Free energy of the Potts lattice gas on the Union Jack lattice

The infinite Union Jack lattice has sites A and B in each cell (x,y). The bonds are A–A(1,0), A–A(0,1), A–B, A–B(−1,0), A–B(0,−1), A–B(−1,−1) and their translates, where a bare letter means cell 0. Each site is empty (0, with n = 0) or holds a particle a, b or c (n = 1). sᵢⱼ is 1 for two particles of the same species and otherwise 0. The Boltzmann weight has a factor (5/3)^sᵢⱼ for each bond and 2^nᵢ for each site. Z sums these weights on a box of N sites with free boundaries. Bound p = lim (ln Z)/N, which is −βf per site.

Bounds are rounded outwards (lower ones down, upper ones up), and the gaps between them come from the printed numbers.

Give the states 0, a, b, c independent probabilities (1/54, 1/18, 47/54, 1/18) on A; (1/16, 1/8, 11/16, 1/8) on B. By Gibbs–Bogoliubov, p is at least any state's entropy plus its mean log weight, here 0.7333 + 1.9883 ln(5/3) + 0.9595 ln 2, so p ≥ 2.4140.

Order the sites by y, then x, then letter, and write the weight as a product of one factor W per site, which depends on that site and on a few earlier ones, its shield. Summing over the last site turns its W into a number R(shield), and so on backwards, so each site multiplies Z by between min R and max R. Moving a positive factor from some sites in one W to their translates in another leaves p unchanged, and can make R more even. Each site is numbered 0, and its shield 1, 2, … is the first k of its list, but always includes those before the semicolon, with which it interacts.
A: B(−1,0), A(−1,0), B(0,−1), A(0,−1), B(−1,−1); B(1,−1)
B: A; B(−1,0), B(1,−1), A(1,−1), B(0,−1), B(2,−1)
Shield states are listed up to permuting the species.

With nothing moved, only the sites that interact with site 0 matter.
A: W = (5/3)^(s₀₁ + s₀₂ + s₀₃ + s₀₄ + s₀₅) · 2^n₀. The 187 sums run from R(00000) = 1 + 3×2 = 7 to R(aaaaa) = 1 + 6250/243 + 2×2 = 7465/243.
B: W = (5/3)^s₀₁ · 2^n₀, so R(0) = 1 + 3×2 = 7, R(a) = 1 + 10/3 + 2×2 = 25/3.
Hence 7 × 7 ≤ e^(2p) ≤ 7465/243 × 25/3, and 1.945 ≤ p ≤ 2.773.

At k = 1, move factors from 3 of A to 0 of B; 5 of A to 0 of B; 1 of B to 0 of A; 1,2 of A to 0,1 of B and 3,4 of A to 0,1 of B.
A: W = (5/3)^(s₀₁ + s₀₂ + s₀₃ + s₀₄ + s₀₅) · 2^n₀ · (5/6)^n₃ · (4/5)^(n₅ + s₃₄) · (3/2)^n₀ · (3/4)^s₁₂. The 187 sums run from R(aabbc) = 2/5 + 2×10/3 + 2 = 136/15 to R(ab0aa) = 4/5 + 100/9 + 4 + 12/5 = 824/45.
B: W = (5/3)^s₀₁ · 2^n₀ · (6/5)^n₀ · (5/4)^(n₀ + s₀₁) · (2/3)^n₁ · (4/3)^s₀₁, so R(0) = 1 + 3×3 = 10, R(a) = 2/3 + 50/9 + 2×2 = 92/9.
Hence 136/15 × 10 ≤ e^(2p) ≤ 824/45 × 92/9, and 2.253 ≤ p ≤ 2.617.

Next, arbitrary moved factors are optimized for each side separately, the lower one by a local search. The upper bound is then the Markov entropy decomposition, which replaces the entropy per site by that of a site given its shield. Gaps are relative to Δ = p − 2.1935, the gain over uniformly random states, which is 0.288 at the midpoint of the best bounds.
k | shield states | p ≥ | p ≤ | gap/Δ | time
1 | 189 | 2.423 | 2.599 | 61% | 0.6 s
2 | 192 | 2.425 | 2.568 | 50% | 0.5 s
3 | 202 | 2.429 | 2.566 | 48% | 0.5 s
4 | 238 | 2.430 | 2.552 | 42% | 0.6 s
5 | 374 | 2.432 | 2.533 | 35% | 2 s
6 | 1,430 | 2.434 | 2.529 | 33% | 22 s

The Bethe approximation, 2.4475, is not excluded by the bounds. At k = 5, the upper bound is 2.773 with nothing moved, 2.724 with one-site factors, 2.537 with pairs, 2.534 with triples and 2.533 with four-site factors, as with all factors.

The local distribution that attains the k = 6 upper bound has, uncertified, ⟨sᵢⱼ⟩ = 0.579 and ⟨nᵢ⟩ = 0.956, against 0.663 and 0.959 in the product state.